Raising a lower bound one three-body moment at a time: one C–C σ bond and one C–O π bond of pyruvic acid with the three bonds at C4 in one plane

Pyruvic acid (C₃H₄O₃, SMILES CC(=O)C(=O)O, with its heavy atoms numbered from the left), with the three bonds at C4 in one plane. Bond lengths in Å: C2–C4 1.54; C4–O5 1.20. We keep 4 electrons in 4 localized RHF/6-31G orbitals, and freeze the other 42. Filled in the mean field: 1 = σ(C2–C4), 2 = π(C4–O5). Empty: 3 = π*(C4–O5), 4 = σ*(C2–C4).

Let a_p and b_p remove an up and a down electron from orbital p, and E_pq = a_p†a_q + b_p†b_q. Then H = Σ h_pq E_pq + ½ Σ (pq|rs) (E_pq E_rs − δ_qr E_ps) is defined by these rounded integrals, with h_pq = h_qp and (pq|rs) = (qp|rs) = (rs|pq). Any others are set to zero. That can drop small repulsion integrals, apart from their mean field, which we add to h. With that and the rounding, this H is only a model of the active space. Energies are in millihartree.
h11 = −2256, h22 = −1853, h33 = −1528, h44 = −1250, h12 = −3, h14 = 143, h23 = −68, h34 = −3
(11|11) = 707, (11|22) = 350, (11|33) = 446, (11|44) = 636, (22|22) = 594, (22|33) = 508, (22|44) = 348, (33|33) = 548, (33|44) = 435, (44|44) = 623
(12|12) = 12, (13|13) = 32, (14|14) = 154, (23|23) = 148, (24|24) = 8, (34|34) = 25
(11|14) = −13, (11|23) = 94, (22|14) = −70, (22|23) = −101, (33|14) = −104, (33|23) = 20, (44|14) = 6, (44|23) = 81
(12|13) = 19, (12|24) = −9, (12|34) = −16, (13|24) = −14, (13|34) = −27, (14|23) = −33, (24|34) = 13

E₀ is the lowest energy of this finite-basis H for N↑ = 2 up and N↓ = 2 down electrons. Write u_p = a_p†a_p and d_p = b_p†b_p for the occupations. ⟨H⟩ is linear in the moments, the expectation values of normal-ordered products, which make up the reduced density matrices (RDMs). As H is real, we can take the state to be real, so that a product and its adjoint have the same moment. We also average every state over exchanging up and down, so that ⟨d1⟩ = ⟨u1⟩ and so on. Minimizing ⟨H⟩ over all values of the moments that meet a chosen set of necessary conditions is a semidefinite program, and gives a lower bound (the variational 2-RDM method, or bootstrap).

The N-representability conditions that we impose are:
- Sum rules: ⟨(N↑ − 2)X⟩ = ⟨(N↓ − 2)X⟩ = 0, where X is 1, a_p†a_q or b_p†b_q.
- Products of occupations have the moments of some probability distribution over determinants. Any other moment has the box bounds ±0.5.
- The square O†O has ⟨O†O⟩ ≥ 0 for every real combination O of the operators in a chosen basis, so that their moment matrix ⟨A†B⟩ is positive semidefinite. It has a block for each way of changing N↑ and N↓, up to exchanging them: a†a (with b†b and 1), a†b, aa, ba, a†a†, a†b†, a and a†. Complete blocks give the P (pair), Q (hole pair) and G (particle–hole) conditions.

This H is small enough to diagonalize, so we do that first. To make a trial state, we take the main kets of the exact lowest state, and optimize and round their amplitudes. This trial state, which we don't normalize, gives an upper bound. In its kets, pq creates the singlet pair a_p†b_q† + a_q†b_p†, and pp creates a_p†b_p†.
ψ = 500|11 22⟩ − 80|11 33⟩ − 39|22 44⟩ + 17|11 23⟩ − 8|12 34⟩ − 8|22 33⟩ + 7|33 44⟩ + 2|14 23⟩ − 2|14 33⟩ − 2|23 44⟩
Its energy is U ≈ −5579.443, and its correlation energy, counted from its first ket, is 38. The orbitals hold 1.99, 1.95, 0.05 and 0.01 electrons. By the gap we mean U minus the lower bound, and by a gain or loss a rise or fall of the lower bound.

Let T be a product that moves one or two electrons, and let Π project on a pattern of occupations of some spin orbitals that T leaves alone, its spectators. The Cauchy–Schwarz inequality gives |⟨ΠT⟩| ≤ √(⟨ΠT†T⟩⟨ΠTT†⟩), which is the condition from a 2×2 moment matrix. For T = a1†a2, say, T†T = u2(1 − u1) and TT† = u1(1 − u2). So the right side has the probabilities of the determinants that ΠT acts on and leads to, and our distribution gives both. With one spectator for a T that moves two electrons, or two for a T that moves one, the left sides for all the patterns share a single new three-body moment z: the average of T times the spectators' occupations. Each confines z to an interval, and if the intervals don't meet, the minimizer is ruled out.

We start with these operators in the basis:
Complete blocks: a†a, a†b
The bound is then −5585.10.

At each step we add one three-body moment with its inequalities. A candidate's conflict is the highest lower end of its intervals minus the lowest upper end, which is never positive in a true state. We work it out for every new moment whose patterns can all occur. Where it is positive, we shortlist the moments with the largest conflicts, the best by a cheap score that uses ψ, and a few at random. We try each candidate by solving again, and keep the best. Those that we show or work through are picked afterwards: the winner, and a random sample of the others. Choices are made before rounding, and ties or very near ties are broken arbitrarily. Gains, losses and computed bounds follow from the rounded gaps, so a very small gain or loss shows as zero. Moments, matrix entries, weights and other diagnostics are each rounded from unrounded values, so they can disagree in the last digits, or show as zero when small. Numbers are computed in floating point unless they are called proved. Proved bounds are rounded outwards, and the windows between them come from the printed numbers, as do percentages. By the minimizer we mean the optimal moments, taken near their analytic centre if they aren't unique.

Step 1. The gap is 5.66. We try 15 candidates, and show 10.
The minimizer's likeliest determinants, leaving out mirror images, have these probabilities (and in ψ): u1u2d1d2 0.97 (0.97), u1u3d1d3 0.017 (0.025), u3u4d3d4 0.0084 (0.0002), u2u4d2d4 0.0007 (0.0059), u1u2d1d3 0.0007 (0.0011), u2u4d3d4 0.0004 (0.0000).
(a) Take T = a2†a3 and z = ⟨d2d4T⟩. The minimizer has ⟨T⟩ = 0.0274 (0.0277 in ψ; coefficient −272 in ⟨H⟩, counting every term with this moment), ⟨d2T⟩ = 0.0327 (0.0331 in ψ; coefficient −404 in ⟨H⟩) and ⟨d4T⟩ = −0.0001 (0.0002 in ψ; coefficient 324 in ⟨H⟩).
For d2 = 1 and d4 = 1, |z| ≤ √(0.00053 × 0.00076) = 0.0006.
For d2 = 1 and d4 = 0, |⟨d2T⟩ − z| ≤ √(0.000718 × 0.971) = 0.0264, so 0.0063 ≤ z ≤ 0.0591.
For d2 = 0 and d4 = 1, |⟨d4T⟩ − z| ≤ √(0.0084 × 0.00036) = 0.0017, so −0.0018 ≤ z ≤ 0.0016.
For d2 = 0 and d4 = 0, |⟨T⟩ − ⟨d2T⟩ − ⟨d4T⟩ + z| ≤ √(0.0172 × 0.00088) = 0.0039, so 0.0013 ≤ z ≤ 0.0091.
The conflict is 0.0057, and adding z gains 0.02.
(b) Take T = a1†b1†b3a3 and z = ⟨u2T⟩. The minimizer has ⟨T⟩ = −0.088 (−0.02 in ψ; coefficient 64 in ⟨H⟩).
For u2 = 1, |z| ≤ √(0.00000022 × 0.97) = 0.000.
For u2 = 0, |⟨T⟩ − z| ≤ √(0.0084 × 0) = 0.000, so −0.088 ≤ z ≤ −0.088.
The conflict is 0.088, and adding z gains 3.19.
Other candidates:
T | spectators | conflict | gain
a2†a3 | d1, d2 | 0.0057 | 0.02
a1†b1†b3a3 | u4 | 0.088 | 3.19
a1†b1†b4a4 | u2 | 0.053 | 2.67
a2†b2†b3a3 | u4 | 0.026 | 1.61
a2†b2†b4a4 | u1 | 0.076 | 0.76
a2†b2†b4a4 | u3 | 0.076 | 0.76
a1†b4†b2a2 | d3 | 0.00054 | 0.02
a1†b4†b3a3 | u2 | 0.00047 | 0.03
We keep T = a1†b1†b3a3 with spectator u2.

Step 2. The gap is 2.470. We try 15 candidates, and show 9.
(a) Take T = a2†a3 and z = ⟨u1d2T⟩. The minimizer has ⟨T⟩ = 0.029 (0.0277 in ψ; coefficient −272 in ⟨H⟩), ⟨u1T⟩ = 0.029 (0.0276 in ψ; coefficient 300 in ⟨H⟩) and ⟨d2T⟩ = 0.036 (0.0331 in ψ; coefficient −404 in ⟨H⟩).
For u1 = 1 and d2 = 1, |z| ≤ √(0.00014 × 0.97) = 0.012.
For u1 = 1 and d2 = 0, |⟨u1T⟩ − z| ≤ √(0.024 × 0.0000079) = 0.000, so 0.029 ≤ z ≤ 0.029.
For u1 = 0 and d2 = 1, |⟨d2T⟩ − z| ≤ √(0.0020 × 0.0019) = 0.002, so 0.034 ≤ z ≤ 0.038.
For u1 = 0 and d2 = 0, |⟨T⟩ − ⟨u1T⟩ − ⟨d2T⟩ + z| ≤ √(0.0024 × 0.0014) = 0.002, so 0.034 ≤ z ≤ 0.038.
The conflict is 0.022, and adding z gains 0.005.
(b) Take T = a2†b2†b4a4 and z = ⟨u1T⟩. The minimizer has ⟨T⟩ = −0.055 (0.00 in ψ; coefficient 16 in ⟨H⟩).
For u1 = 1, |z| ≤ √(0 × 0.97) = 0.000.
For u1 = 0, |⟨T⟩ − z| ≤ √(0.0024 × 0) = 0.000, so −0.055 ≤ z ≤ −0.055.
The conflict is 0.055, and adding z gains 0.492.
Other candidates:
T | spectators | conflict | gain
a2†a3 | u1, d3 | 0.022 | 0.000
a2†a3 | u4, d3 | 0.022 | 0.000
a2†a3 | d1, d2 | 0.031 | 0.018
a2†a3 | d1, d3 | 0.031 | 0.000
a1†a4†a3a2 | d2 | 0.00095 | 0.044
a1†b1†b4a4 | u2 | 0.020 | 0.492
a2†b2†b4a4 | u3 | 0.055 | 0.492
We keep T = a2†b2†b4a4 with spectator u1.

Step 3. The gap is 1.978. We try 14 candidates, and show 9.
The off-diagonal moments that lower the minimizer's energy most, relative to ψ, are ⟨a1†b1†b4a4⟩ = −0.082 (−0.078 in ψ; coefficient 308 in ⟨H⟩), ⟨a2†b2†b3a3⟩ = −0.160 (−0.156 in ψ; coefficient 296 in ⟨H⟩), ⟨d2a1†a4⟩ = 0.004 (0.000 in ψ; coefficient −280 in ⟨H⟩) and ⟨u2a1†a4⟩ = 0.004 (0.001 in ψ; coefficient −244 in ⟨H⟩).
(a) Take T = a2†b2†b3a3 and z = ⟨u1T⟩. The minimizer has ⟨T⟩ = −0.1600 (−0.156 in ψ; coefficient 296 in ⟨H⟩).
For u1 = 1, |z| ≤ √(0.02443 × 0.9648) = 0.1535.
For u1 = 0, |⟨T⟩ − z| ≤ √(0.00170 × 0.0048) = 0.0029, so −0.1629 ≤ z ≤ −0.1571.
The conflict is 0.0036, and adding z gains 0.028.
(b) Take T = a2†b2†b3a3 and z = ⟨u4T⟩. The minimizer has ⟨T⟩ = −0.1600 (−0.156 in ψ; coefficient 296 in ⟨H⟩).
For u4 = 1, |z| ≤ √(0.00170 × 0.0048) = 0.0029.
For u4 = 0, |⟨T⟩ − z| ≤ √(0.02443 × 0.9648) = 0.1535, so −0.3135 ≤ z ≤ −0.0065.
The conflict is 0.0036, and adding z gains 0.028.
Other candidates:
T | spectators | conflict | gain
a1†a4 | d3, d4 | 0.0043 | 0.002
a1†b1†b4a4 | u2 | 0.0078 | 0.130
a1†b1†b4a4 | u3 | 0.0078 | 0.130
a1†b2†b3a4 | u2 | 0.011 | 0.000
a1†b2†b4a3 | d1 | 0.016 | 0.255
a1†b2†b4a3 | d3 | 0.016 | 0.255
a1†b4†b3a2 | u4 | 0.00048 | 0.015
We keep T = a1†b2†b4a3 with spectator d1.

Step 4. The gap is 1.723. We try 15 candidates, and show 9.
The minimizer's likeliest determinants, leaving out mirror images, have these probabilities (and in ψ): u1u2d1d2 0.97 (0.97), u1u3d1d3 0.023 (0.025), u3u4d3d4 0.0030 (0.0002), u2u4d2d4 0.0029 (0.0059), u1u2d1d3 0.0012 (0.0011), u2u3d3d4 0.0008 (0.0000), u1u3d2d4 0.0002 (0.0004).
(a) Take T = a1†b1†b4a4 and z = ⟨u2T⟩. The minimizer has ⟨T⟩ = −0.082 (−0.078 in ψ; coefficient 308 in ⟨H⟩).
For u2 = 1, |z| ≤ √(0.00292 × 0.97) = 0.053.
For u2 = 0, |⟨T⟩ − z| ≤ √(0.0030 × 0.024) = 0.008, so −0.090 ≤ z ≤ −0.074.
The conflict is 0.021, and adding z gains 0.394.
(b) Take T = a2†b3†b4a4 and z = ⟨d1T⟩. The minimizer has ⟨T⟩ = −0.0084 (0.000 in ψ; coefficient 52 in ⟨H⟩).
For d1 = 1, |z| ≤ √(0.00022 × 0.0012) = 0.0005.
For d1 = 0, |⟨T⟩ − z| ≤ √(0.000000030 × 0.00000069) = 0.0000, so −0.0084 ≤ z ≤ −0.0084.
The conflict is 0.0079, and adding z gains 0.150.
Other candidates:
T | spectators | conflict | gain
a1†a4 | d1, d2 | 0.0041 | 0.002
a1†b1†b3a2 | d2 | 0.0068 | 0.148
a1†b1†b4a4 | u3 | 0.020 | 0.394
a2†b2†b3a3 | u1 | 0.0087 | 0.201
a2†b2†b3a3 | u4 | 0.0087 | 0.201
a2†b3†b4a4 | u1 | 0.0084 | 0.162
a1†b4†b3a2 | u4 | 0.00047 | 0.010
We keep T = a1†b1†b4a4 with spectator u2.

Step 5. The gap is 1.329. We try 15 candidates, and show 8.
Off the diagonal, the energy is lowered most by ⟨d2a1†a4⟩ = 0.005 (0.000 in ψ; coefficient −280 in ⟨H⟩), ⟨a1†b1†b4a4⟩ = −0.082 (−0.078 in ψ; coefficient 308 in ⟨H⟩), ⟨u2a1†a4⟩ = 0.005 (0.001 in ψ; coefficient −244 in ⟨H⟩) and ⟨a2†b2†b3a3⟩ = −0.159 (−0.156 in ψ; coefficient 296 in ⟨H⟩).
(a) Take T = a1†a4 and z = ⟨u2d1T⟩. The minimizer has ⟨T⟩ = 0.0065 (0.001 in ψ; coefficient 572 in ⟨H⟩), ⟨d1T⟩ = 0.0071 (0.001 in ψ; coefficient −52 in ⟨H⟩) and ⟨u2T⟩ = 0.0053 (0.001 in ψ; coefficient −244 in ⟨H⟩).
For u2 = 1 and d1 = 1, |z| ≤ √(0 × 0.97) = 0.0000.
For u2 = 1 and d1 = 0, |⟨u2T⟩ − z| ≤ √(0.0063 × 0) = 0.0000, so 0.0053 ≤ z ≤ 0.0053.
For u2 = 0 and d1 = 1, |⟨d1T⟩ − z| ≤ √(0.000181 × 0.027) = 0.0022, so 0.0049 ≤ z ≤ 0.0093.
For u2 = 0 and d1 = 0, |⟨T⟩ − ⟨d1T⟩ − ⟨u2T⟩ + z| ≤ √(0.00089 × 0) = 0.0000, so 0.0059 ≤ z ≤ 0.0059.
The conflict is 0.0059, and adding z gains 0.015.
(b) Take T = a1†b2†b3a4 and z = ⟨d1T⟩. The minimizer has ⟨T⟩ = 0.023 (0.0194 in ψ; coefficient −132 in ⟨H⟩).
For d1 = 1, |z| ≤ √(0 × 0.97) = 0.000.
For d1 = 0, |⟨T⟩ − z| ≤ √(0.00051 × 0) = 0.000, so 0.023 ≤ z ≤ 0.023.
The conflict is 0.023, and adding z gains 0.190.
Other candidates:
T | spectators | conflict | gain
a1†a4 | u3, d1 | 0.0059 | 0.015
a1†a4 | d1, d2 | 0.0052 | 0.013
a1†a4 | d1, d4 | 0.0077 | 0.020
a2†a4 | d1, d2 | 0.0016 | 0.000
a1†b2†b3a4 | u2 | 0.022 | 0.004
a1†b2†b3a4 | d4 | 0.023 | 0.190
We keep T = a1†b2†b3a4 with spectator d1.

Step 6. The gap is 1.139. We try 14 candidates, and show 10.
(a) Take T = a2†b3†b4a4 and z = ⟨d1T⟩. The minimizer has ⟨T⟩ = −0.0023 (−0.0001 in ψ; coefficient 52 in ⟨H⟩).
For d1 = 1, |z| ≤ √(0.00010 × 0.0015) = 0.0004.
For d1 = 0, |⟨T⟩ − z| ≤ √(0 × 0.00028) = 0.0000, so −0.0023 ≤ z ≤ −0.0023.
The conflict is 0.0019, and adding z gains 0.030.
(b) Take T = a3†b3†b4a4 and z = ⟨u1T⟩. The minimizer has ⟨T⟩ = −0.0061 (0.001 in ψ; coefficient 50 in ⟨H⟩).
For u1 = 1, |z| ≤ √(0.00000024 × 0.025) = 0.0001.
For u1 = 0, |⟨T⟩ − z| ≤ √(0.0064 × 0.00028) = 0.0013, so −0.0074 ≤ z ≤ −0.0048.
The conflict is 0.0047, and adding z gains 0.050.
Other candidates:
T | spectators | conflict | gain
a1†b1†b3a2 | u4 | 0.0015 | 0.034
a1†b1†b3a2 | d2 | 0.0016 | 0.037
a1†b2†b3a4 | u2 | 0.010 | 0.004
a1†b2†b3a4 | u3 | 0.010 | 0.004
a2†b3†b4a4 | u1 | 0.0021 | 0.035
a2†b3†b4a4 | u3 | 0.0021 | 0.035
a2†b3†b4a4 | d2 | 0.0020 | 0.030
a3†b3†b4a4 | u2 | 0.0047 | 0.050
We keep T = a3†b3†b4a4 with spectator u1.

Step 7. The gap is 1.089. We try 14 candidates, and show 9.
The minimizer's likeliest determinants, leaving out mirror images, have these probabilities (and in ψ): u1u2d1d2 0.96 (0.97), u1u3d1d3 0.025 (0.025), u2u4d2d4 0.0063 (0.0059), u1u2d1d3 0.0015 (0.0011), u3u4d3d4 0.0004 (0.0002), u1u3d3d4 0.0004 (0.0000), u2u3d2d3 0.0003 (0.0002).
(a) Take T = a1†b2†b3a4 and z = ⟨u2T⟩. The minimizer has ⟨T⟩ = 0.0201 (0.0194 in ψ; coefficient −132 in ⟨H⟩).
For u2 = 1, |z| ≤ √(0.0000409 × 0.96) = 0.0063.
For u2 = 0, |⟨T⟩ − z| ≤ √(0.00080 × 0.0016) = 0.0011, so 0.0190 ≤ z ≤ 0.0212.
The conflict is 0.0127, and adding z gains 0.010.
(b) Take T = a1†b4†b3a3 and z = ⟨d1T⟩. The minimizer has ⟨T⟩ = 0.00029 (0.00000 in ψ; coefficient −108 in ⟨H⟩).
For d1 = 1, |z| ≤ √(0.00037 × 0.0000036) = 0.00004.
For d1 = 0, |⟨T⟩ − z| ≤ √(0.00038 × 0) = 0.00000, so 0.00029 ≤ z ≤ 0.00029.
The conflict is 0.00025, and adding z gains 0.003.
Other candidates:
T | spectators | conflict | gain
a1†a4 | d1, d2 | 0.0061 | 0.020
a1†a3†a4a2 | d4 | 0.0020 | 0.046
a1†b2†b4a3 | u2 | 0.0018 | 0.003
a1†b2†b4a3 | u4 | 0.0018 | 0.003
a2†b3†b4a4 | u1 | 0.0032 | 0.099
a2†b3†b4a4 | d1 | 0.0031 | 0.092
a2†b3†b4a4 | d2 | 0.0031 | 0.092
We keep T = a2†b3†b4a4 with spectator u1.

Step 8. The gap is 0.990. We try 15 candidates, and show 10.
(a) Take T = a1†a4 and z = ⟨d1d2T⟩. The minimizer has ⟨T⟩ = 0.0075 (0.001 in ψ; coefficient 572 in ⟨H⟩), ⟨d1T⟩ = 0.0081 (0.001 in ψ; coefficient −52 in ⟨H⟩) and ⟨d2T⟩ = 0.0055 (0.000 in ψ; coefficient −280 in ⟨H⟩).
For d1 = 1 and d2 = 1, |z| ≤ √(0 × 0.97) = 0.0000.
For d1 = 1 and d2 = 0, |⟨d1T⟩ − z| ≤ √(0.00051 × 0.0263) = 0.0037, so 0.0044 ≤ z ≤ 0.0118.
For d1 = 0 and d2 = 1, |⟨d2T⟩ − z| ≤ √(0.0064 × 0.000093) = 0.0008, so 0.0047 ≤ z ≤ 0.0063.
For d1 = 0 and d2 = 0, |⟨T⟩ − ⟨d1T⟩ − ⟨d2T⟩ + z| ≤ √(0.00033 × 0.00033) = 0.0003, so 0.0058 ≤ z ≤ 0.0064.
The conflict is 0.0058, and adding z gains 0.018.
(b) Take T = a1†a3†a4a2 and z = ⟨d1T⟩. The minimizer has ⟨T⟩ = 0.00476 (0.00458 in ψ; coefficient 68 in ⟨H⟩).
For d1 = 1, |z| ≤ √(0.0000925 × 0.0263) = 0.00156.
For d1 = 0, |⟨T⟩ − z| ≤ √(0.00630 × 0.000423) = 0.00163, so 0.00313 ≤ z ≤ 0.00639.
The conflict is 0.00157, and adding z gains 0.020.
Other candidates:
T | spectators | conflict | gain
a1†a4 | u2, d1 | 0.00021 | 0.003
a1†a4 | d3, d4 | 0.0058 | 0.018
a2†a4 | d3, d4 | 0.0044 | 0.002
a1†a3†a4a2 | d4 | 0.0016 | 0.020
a1†b1†b3a2 | u4 | 0.0012 | 0.017
a1†b1†b3a2 | d4 | 0.0012 | 0.019
a1†b2†b3a4 | u2 | 0.0084 | 0.003
a1†b2†b4a3 | u4 | 0.00054 | 0.000
We keep T = a1†a3†a4a2 with spectator d1.

Step 9. The gap is 0.970. We try 15 candidates, and show 6.
(a) Take T = a2†a4 and z = ⟨d1d2T⟩. The minimizer has ⟨T⟩ = 0.0039 (0.000 in ψ; coefficient 0 in ⟨H⟩), ⟨d1T⟩ = 0.0039 (0.000 in ψ; coefficient 0 in ⟨H⟩) and ⟨d2T⟩ = 0.0040 (0.000 in ψ; coefficient 0 in ⟨H⟩).
For d1 = 1 and d2 = 1, |z| ≤ √(0 × 0.96) = 0.0000.
For d1 = 1 and d2 = 0, |⟨d1T⟩ − z| ≤ √(0.00015 × 0.0013) = 0.0004, so 0.0035 ≤ z ≤ 0.0043.
For d1 = 0 and d2 = 1, |⟨d2T⟩ − z| ≤ √(0.00026 × 0.00034) = 0.0003, so 0.0037 ≤ z ≤ 0.0043.
For d1 = 0 and d2 = 0, |⟨T⟩ − ⟨d1T⟩ − ⟨d2T⟩ + z| ≤ √(0.00040 × 0.000070) = 0.0002, so 0.0038 ≤ z ≤ 0.0042.
The conflict is 0.0038, and adding z gains 0.002.
(b) Take T = a1†b1†b3a2 and z = ⟨u3T⟩. The minimizer has ⟨T⟩ = −0.00166 (0.0005 in ψ; coefficient 76 in ⟨H⟩).
For u3 = 1, |z| ≤ √(0.000410 × 0.00116) = 0.00069.
For u3 = 0, |⟨T⟩ − z| ≤ √(0.000037 × 0.000010) = 0.00002, so −0.00168 ≤ z ≤ −0.00164.
The conflict is 0.00095, and adding z gains 0.010.
Other candidates:
T | spectators | conflict | gain
a1†a4 | d3, d4 | 0.0063 | 0.018
a2†a3 | d1, d2 | 0.00062 | 0.000
a2†a3 | d3, d4 | 0.00062 | 0.000
a1†b3†b4a2 | d2 | 0.00083 | 0.038
We keep T = a1†b3†b4a2 with spectator d2.

Step 10. The gap is 0.932. We try 13 candidates, and show 9.
The minimizer's likeliest determinants, leaving out mirror images, have these probabilities (and in ψ): u1u2d1d2 0.96 (0.97), u1u3d1d3 0.025 (0.025), u2u4d2d4 0.0062 (0.0059), u1u2d1d3 0.0012 (0.0011), u1u3d2d4 0.0004 (0.0004), u2u3d2d3 0.0003 (0.0002), u3u4d3d4 0.0003 (0.0002).
Take T = a1†a4 and z = ⟨u2d1T⟩. The minimizer has ⟨T⟩ = 0.00707 (0.001 in ψ; coefficient 572 in ⟨H⟩), ⟨d1T⟩ = 0.00766 (0.001 in ψ; coefficient −52 in ⟨H⟩) and ⟨u2T⟩ = 0.00566 (0.001 in ψ; coefficient −244 in ⟨H⟩).
For u2 = 1 and d1 = 1, |z| ≤ √(0.0003742 × 0.9648) = 0.01900.
For u2 = 1 and d1 = 0, |⟨u2T⟩ − z| ≤ √(0.0063 × 0) = 0.00000, so 0.00566 ≤ z ≤ 0.00566.
For u2 = 0 and d1 = 1, |⟨d1T⟩ − z| ≤ √(0.0000458 × 0.0266) = 0.00110, so 0.00656 ≤ z ≤ 0.00876.
For u2 = 0 and d1 = 0, |⟨T⟩ − ⟨d1T⟩ − ⟨u2T⟩ + z| ≤ √(0.00049 × 0.000418) = 0.00045, so 0.00580 ≤ z ≤ 0.00670.
The conflict is 0.00090, and adding z gains 0.014.
Other candidates:
T | spectators | conflict | gain
a1†a4 | u3, d1 | 0.00089 | 0.014
a1†a4 | d3, d4 | 0.0056 | 0.013
a2†a4 | d3, d4 | 0.0042 | 0.002
a1†a4†a3a2 | d1 | 0.00025 | 0.020
a1†b1†b3a2 | u3 | 0.0012 | 0.016
a1†b1†b3a2 | u4 | 0.0012 | 0.016
a1†b1†b3a2 | d2 | 0.0013 | 0.018
a1†b1†b3a2 | d4 | 0.0013 | 0.018
We keep T = a1†a4†a3a2 with spectator d1.

Step 11. The gap is 0.912. We try 16 candidates, and show 9.
(a) Take T = a2†a3 and z = ⟨d1d4T⟩. The minimizer has ⟨T⟩ = 0.02873 (0.0277 in ψ; coefficient −272 in ⟨H⟩), ⟨d1T⟩ = 0.02793 (0.0275 in ψ; coefficient 376 in ⟨H⟩) and ⟨d4T⟩ = 0.00053 (0.00023 in ψ; coefficient 324 in ⟨H⟩).
For d1 = 1 and d4 = 1, |z| ≤ √(0 × 0) = 0.00000.
For d1 = 1 and d4 = 0, |⟨d1T⟩ − z| ≤ √(0.02669 × 0.9652) = 0.16050, so −0.13257 ≤ z ≤ 0.18843.
For d1 = 0 and d4 = 1, |⟨d4T⟩ − z| ≤ √(0.000750 × 0.00624) = 0.00216, so −0.00163 ≤ z ≤ 0.00269.
For d1 = 0 and d4 = 0, |⟨T⟩ − ⟨d1T⟩ − ⟨d4T⟩ + z| ≤ √(0.00014 × 0) = 0.00000, so −0.00027 ≤ z ≤ −0.00027.
The conflict is 0.00027, and adding z gains 0.069.
(b) Take T = a2†b2†b4a3 and z = ⟨d1T⟩. The minimizer has ⟨T⟩ = −0.0029 (0.0000 in ψ; coefficient 0 in ⟨H⟩).
For d1 = 1, |z| ≤ √(0 × 0.96) = 0.0000.
For d1 = 0, |⟨T⟩ − z| ≤ √(0.00030 × 0) = 0.0000, so −0.0029 ≤ z ≤ −0.0029.
The conflict is 0.0029, and adding z gains 0.001.
Other candidates:
T | spectators | conflict | gain
a1†a4 | u2, d1 | 0.00088 | 0.014
a1†a4 | u2, d4 | 0.00034 | 0.006
a1†a4 | d1, d2 | 0.0055 | 0.012
a1†a4 | d3, d4 | 0.0055 | 0.012
a2†a4 | d3, d4 | 0.0055 | 0.002
a1†b1†b3a2 | u3 | 0.0010 | 0.009
a1†b1†b3a2 | u4 | 0.0010 | 0.009
We keep T = a2†a3 with spectators d1 and d4.

With 11 three-body moments, the bound is −5580.286 and the gap is 0.843. We stop here to keep the program small. This is what each of the earlier moments is now worth:
T | spectators | gain when added | loss if removed now
a1†b1†b3a3 | u2 | 3.19 | 0.823
a2†b2†b4a4 | u1 | 0.492 | 0.180
a1†b2†b4a3 | d1 | 0.255 | 0.001
a1†b1†b4a4 | u2 | 0.394 | 0.335
a1†b2†b3a4 | d1 | 0.190 | 0.014
a3†b3†b4a4 | u1 | 0.050 | 0.156
a2†b3†b4a4 | u1 | 0.099 | 0.051
a1†a3†a4a2 | d1 | 0.020 | 0.022
a1†b3†b4a2 | d2 | 0.038 | 0.055
a1†a4†a3a2 | d1 | 0.020 | 0.022
Adding all the 229 other such moments whose patterns can all occur would leave a gap of 0.784.
For comparison, complete P, Q and G conditions with our distribution over determinants but none of these inequalities would leave a gap of 1.714. Adding the T1 and T2 conditions as well, ⟨O†O + OO†⟩ ≥ 0 for every cubic O, would leave 0.063.

The sum-of-squares certificate for the conditions that we chose, rounded to rational numbers and verified in exact arithmetic, proves E₀ ≥ −5580.287.

With the trial state, we have proved −5580.287 ≤ E₀ ≤ −5579.442, a window of 0.845, or 2.2% of ψ's correlation energy. Our earlier diagonalization gave E₀ ≈ −5579.505, so the lower bound is off by 0.782 and the upper by 0.063.